A spin-6 Bose gas with collision energies 2, 3, 1, 0, 1, 6, 1: bounds for all particle numbers

N bosons of spin f = 6 share one spatial mode, so each has 13 states. With n_F the number of pairs of total spin F = 0, 2, 4, 6, 8, 10, 12,
H = 2 n₀ + 3 n₂ + n₄ + n₈ + 6 n₁₀ + n₁₂.
Bound the ground-state energy E_N for every N, and the energy per pair e = lim 2E_N/N².

Bounds are rounded outwards (lower ones down, upper ones up), and the certificate's constant and x_F terms down. Gaps and percentages come from the printed numbers, and pair fractions are rounded to sum to 1.

The energy per pair is linear in the fractions x_F of pairs with each F, and any condensate bounds it from above. In one Zeeman state the x_F are squared Clebsch–Gordan coefficients, and the energies are about 1 for |6⟩, 3.391 for |5⟩, 2.259 for |4⟩, 1.739 for |3⟩, 1.747 for |2⟩, 2.013 for |1⟩ and 1.982 for |0⟩. The lowest has x = (0, 0, 0, 0, 0, 0, 1). Among all superpositions of two Zeeman states, the following have the two lowest interior minima. The state √p |6⟩ + √(1 − p) |−3⟩ has at most p² + 1.7394 (1 − p)² + (9290/7429) p(1 − p), which is at most 0.906 at p = 0.748. The state √p |6⟩ + √(1 − p) |−4⟩ has at most p² + (987/437) (1 − p)² + 1.3929 p(1 − p), which is at most 0.951 at p = 0.837. Varying all 13 amplitudes gives e ≤ 0.904, with x ≈ (0.00002, 0.01033, 0.12255, 0.31298, 0.19229, 0.03918, 0.32265).

For k = 1, …, 12, the rank-k multipole's square, N + 2 Σ R_k(F) n_F with the 6j symbol R_k(F) = 13{6 6 F; 6 6 k}, isn't negative. So G_k = Σ R_k(F) x_F ≥ −1/(N − 1), which tends to 0. Minimizing over the x_F under such conditions bounds e from below. Start from e ≥ 0 at x₆ = 1, and each time impose the violated one that gains most. Only the closest runners-up are named, and bounds come from the unrounded minima.
1. G₇ = (−106590 x₀ + 36822 x₂ − 6935 x₄ − 8145 x₆ + 8145 x₈ + 29425 x₁₀ + 1089 x₁₂)/106590 is −0.0764 there. Imposing G₇ ≥ 0 gives e ≥ 0.500, at x₆ = 1/2 and x₈ = 1/2. In its place, G₈ (which was −0.33) would give 0.469, G₄ (which was −0.27) would give 0.421 and G₁ (which was −0.50) would give 0.368.
2. G₅ = (−5236 x₀ − 578 x₂ + 2320 x₄ − 903 x₆ − 930 x₈ + 1749 x₁₀ + 484 x₁₂)/5236 is −0.175 there. Imposing G₅ ≥ 0 gives e ≥ 0.763, at x₄ ≈ 0.284, x₆ ≈ 0.237 and x₈ ≈ 0.479. In its place, G₁ (which was −0.32) would give 0.620 and G₂ (which was −0.31) would give 0.539.
3. G₆ = (14212 x₀ − 1938 x₂ − 3800 x₄ + 5253 x₆ − 4710 x₈ + 5797 x₁₀ + 484 x₁₂)/14212 is −0.147 there. Imposing G₆ ≥ 0 gives e ≥ 0.775, at x₂ ≈ 0.098, x₄ ≈ 0.272, x₆ ≈ 0.421 and x₈ ≈ 0.209. In its place, G₁ (which was −0.40) would give 0.772.
4. G₁ = (−42 x₀ − 39 x₂ − 32 x₄ − 21 x₆ − 6 x₈ + 13 x₁₀ + 36 x₁₂)/42 is −0.54 there. Imposing G₁ ≥ 0 gives e ≥ 0.776, at x₂ ≈ 0.026, x₄ ≈ 0.132, x₆ ≈ 0.275, x₈ ≈ 0.224 and x₁₂ ≈ 0.343. In its place, G₄ (which was −0.10) would give 0.776.
All 12 now hold. As Σ x_F = 1,
2 x₀ + 3 x₂ + x₄ + x₈ + 6 x₁₀ + x₁₂ ≥ 0.7766 + 6.984 G₇ + 1.586 G₅ + 0.08571 G₆ + 0.002754 G₁ + 9.7104 x₀ + 2.7298 x₁₀,
so for every N, 0.7766 N(N − 1) − 8.658464 N ≤ 2E_N ≤ 0.904 N(N − 1). This certificate is rounded.

Unrounded, the best condensate has, for k ≤ 8, G₁ ≈ 0.0017, G₂ ≈ 0.11, G₃ ≈ 0.29, G₄ ≈ 0.0084, G₅ ≈ 0.0079, G₆ ≈ 0.045, G₇ ≈ 0.00047, G₈ ≈ 0.012. With its energy rounded up to 0.904, the excess of 0.1274 over 0.7766 comes from the certificate's terms (multiplier times value in the unrounded state), led by 2.7298·0.0392 for x₁₀ (84%), 1.586·0.00792 for G₅ (10%), 0.08571·0.0448 for G₆ (3%) and 6.984·0.000466 for G₇ (3%).

Any q of the bosons have at least the q-particle ground energy, so that energy per pair also bounds e. It can be taken for the plain H, or after subtracting the best multiples of the G_k.
q | levels | e ≥, plain | e ≥, with G_k | gap | time
2 | 7 | 0.000 | 0.776 | 10% | 3 ms
3 | 25 | 0.000 | 0.776 | 10% | 0.1 s
4 | 86 | 0.418 | 0.778 | 10% | 0.4 s
6 | 676 | 0.531 | 0.805 | 8.1% | 4 s
Gaps are shares of 194/91 − 0.904, the gain over the mean pair energy. So 0.805 ≤ e ≤ 0.904, with the lower bound from the row q = 6, whose own certificate isn't printed. With the energy capped at that upper bound, the linear program proves that the optimal condensate has x₀ ≤ 0.014 and a spin per boson, √(42 G₁), of at most 5.22.

At finite N, the bounds on E_N are:
N | ≥ (same certificate) | ≥ (linear program at this N) | ≤ (diagonalization) | ≤ (condensate)
4 | −12.7 | 0.7 | 2.6 | 5.5
5 | −13.9 | 2.0 | 5.3 | 9.1
6 | −14.4 | 4.3 | 8.0 | 13.6
8 | −12.9 | 10.7 | 18.8 | 25.4
9 | −11.1 | 14.8 | 24.3 | 32.6